A particle in a floor plan of 14 rectangles

· · A · ·
· B C D E
· F G H I
J K L · ·
M N · · ·

The columns are 2, 4, 1, 1 and 1 wide, and the rows, from the top, 3, 1, 2, 1 and 2 high. Bound the lowest eigenvalue λ of the continuum −∇² in the lettered region, with ψ = 0 on its walls. How is the kinetic energy shared between the directions?

Bounds, including the ranges in percent, are rounded outwards (lower ones down, upper ones up). Gaps and those ranges come from the printed bounds.

Enlarging the region lowers λ, so the enclosing 9×9 box gives λ ≥ π²(1/81 + 1/81) ≥ 0.2436. Rounding it into a disc of the same area 43 also lowers it (Faber–Krahn), so λ ≥ 2.4048²π/43 ≥ 0.4225. Along a wall-to-wall chord of length ℓ, the kinetic energy is at least π²/ℓ² per unit probability. Summed over the axis-parallel chords through a point, 1/ℓ² is 1/49 + 1/49 = 2/49 in C, G and L; 1/49 + 1/36 = 85/1764 in B, F and K; 1/36 + 1/36 = 1/18 in N; 1/49 + 1/9 = 58/441 in D, E, H, I and J; 1/36 + 1/9 = 5/36 in M; 1/49 + 1 = 50/49 in A. So λ ≥ 2π²/49 ≥ 0.4028.

The inscribed 4×6 rectangle BFKN gives λ ≤ 13π²/144 ≤ 0.8911. A better trial state mixes the normalized ground states of four rectangles, each extended by zero: u₁ on BFKN (4×6, level 0.8911), u₂ on BCFGKL (5×4, level 1.012), u₃ on BCDEFGHI (7×3, level 1.299) and u₄ on JKMN (6×3, level 1.371). Where they overlap, (∫uᵢuⱼ, ∫∇uᵢ·∇uⱼ) is (0.753, 0.504) for u₁u₂; (0.418, 0.199) for u₁u₃; (0.486, 0.267) for u₁u₄; (0.765, 0.627) for u₂u₃; (0.0519, −0.242) for u₂u₄. These are rounded to the safe side, and ψ = 10u₁ + 9u₂ + u₃ + 6u₄ has ∫ψ² ≥ 439.5952 and ∫|∇ψ|² ≤ 333.627, so λ ≤ 0.7590.

Hersch's method gives each shared edge its own number p, and adds p∫ψ² over that edge to the energy on one side and −p∫ψ² on the other, which changes nothing in total. Each rectangle then separates into intervals with these Robin coefficients at their ends (∞ at walls), and λ is at least the lowest rectangle's level. The table gives each interval's two coefficients and its ground state, with rounded constants and coordinates measured within the rectangle, and adds up the exact levels, each rounded down.

rectangle | x ends: ground state | y ends: ground state | level ≥
A | (∞, ∞): sin(πx) | (−3.04, ∞): sinh(3.04(3−y)) | 9.869 − 9.242 = 0.627
B | (∞, 0.07): sin(0.433x) | (−0.86, ∞): sin(0.639(1−y)) | 0.187 + 0.408 = 0.595
C | (−0.07, 0.66): cos(0.672x + 0.10) | (−0.69, 3.04): sin(0.375(1−y) + 0.12) | 0.452 + 0.140 = 0.592
D | (−0.66, 1.15): sinh(0.481(1−x) + 0.45) | (−0.71, ∞): sin(0.906(1−y)) | −0.232 + 0.821 = 0.589
E | (−1.15, ∞): sinh(0.681(1−x)) | (−0.61, ∞): sin(1.04(1−y)) | −0.464 + 1.082 = 0.618
F | (∞, 0.45): sin(0.562x) | (0.01, 0.86): sin(0.522(2−y) + 0.55) | 0.315 + 0.272 = 0.587
G | (−0.45, 0.83): sin(0.0760(1−x) + 0.091) | (0.77, 0.69): cos(0.763y − 0.79) | 0.005 + 0.581 = 0.586
H | (−0.83, 1.16): sinh(0.756(1−x) + 0.78) | (∞, 0.71): sin(1.08y) | −0.573 + 1.159 = 0.586
I | (−1.16, ∞): sinh(0.704(1−x)) | (∞, 0.61): sin(1.05y) | −0.496 + 1.099 = 0.603
J | (∞, −1.19): sinh(1.17x) | (−0.24, ∞): sin(1.40(1−y)) | −1.365 + 1.963 = 0.598
K | (1.19, 1.02): sin(0.553x + 0.43) | (0.33, −0.01): cos(0.534y − 0.55) | 0.305 + 0.285 = 0.590
L | (−1.02, ∞): sinh(0.245(1−x)) | (∞, −0.77): sin(0.812y) | −0.061 + 0.659 = 0.598
M | (∞, −0.65): sinh(0.489x) | (∞, 0.24): sin(0.914y) | −0.239 + 0.835 = 0.596
N | (0.65, ∞): sin(0.599(4−x)) | (∞, −0.33): sin(0.488y) | 0.359 + 0.238 = 0.597

Hence λ ≥ 0.586, set by G and H. Subdividing tightens this. Each row below uses the optimal p on its grid for the lower bound, and Rayleigh–Ritz with piecewise biquadratic functions for the upper one. Graded parts grow as 1:3:5:… from both ends.

parts per side | numbers p | functions | lower | upper | gap/upper | time
1 | 18 | 37 | 0.590 | 0.666 | 11% | 6 ms
2 equal | 92 | 185 | 0.619 | 0.656 | 5.6% | 20 ms
4 equal | 408 | 817 | 0.635 | 0.652 | 2.6% | 50 ms
8 equal | 1712 | 3425 | 0.6430 | 0.6506 | 1.2% | 0.3 s
8 graded | 1712 | 3425 | 0.6458 | 0.6498 | 0.62% | 0.2 s
16 graded | 7008 | 14017 | 0.6485 | 0.6497 | 0.18% | 0.9 s

The certificate's 0.586 closes 72% of the gap between Faber–Krahn's 0.4225 and the upper bound 0.6497.

Let T be the ground state's kinetic energy along the x axis. Multiplying that term by t is the same as dividing lengths along the axis by √t, and the new level is at most 0.6497 + (t − 1)T.

t | lower | upper | hence
0.25 | 0.39054 | 0.39117 | T ≤ 0.346
0.64 | 0.5335 | 0.5350 | T ≤ 0.323
0.81 | 0.5889 | 0.5907 | T ≤ 0.320
1.21 | 0.7098 | 0.7120 | T ≥ 0.286
1.44 | 0.7751 | 0.7776 | T ≥ 0.285
4 | 1.4196 | 1.4237 | T ≥ 0.256

With 0.6485 ≤ λ ≤ 0.6497, T is 44% to 50% of λ along x (the best trial state has 46.7%).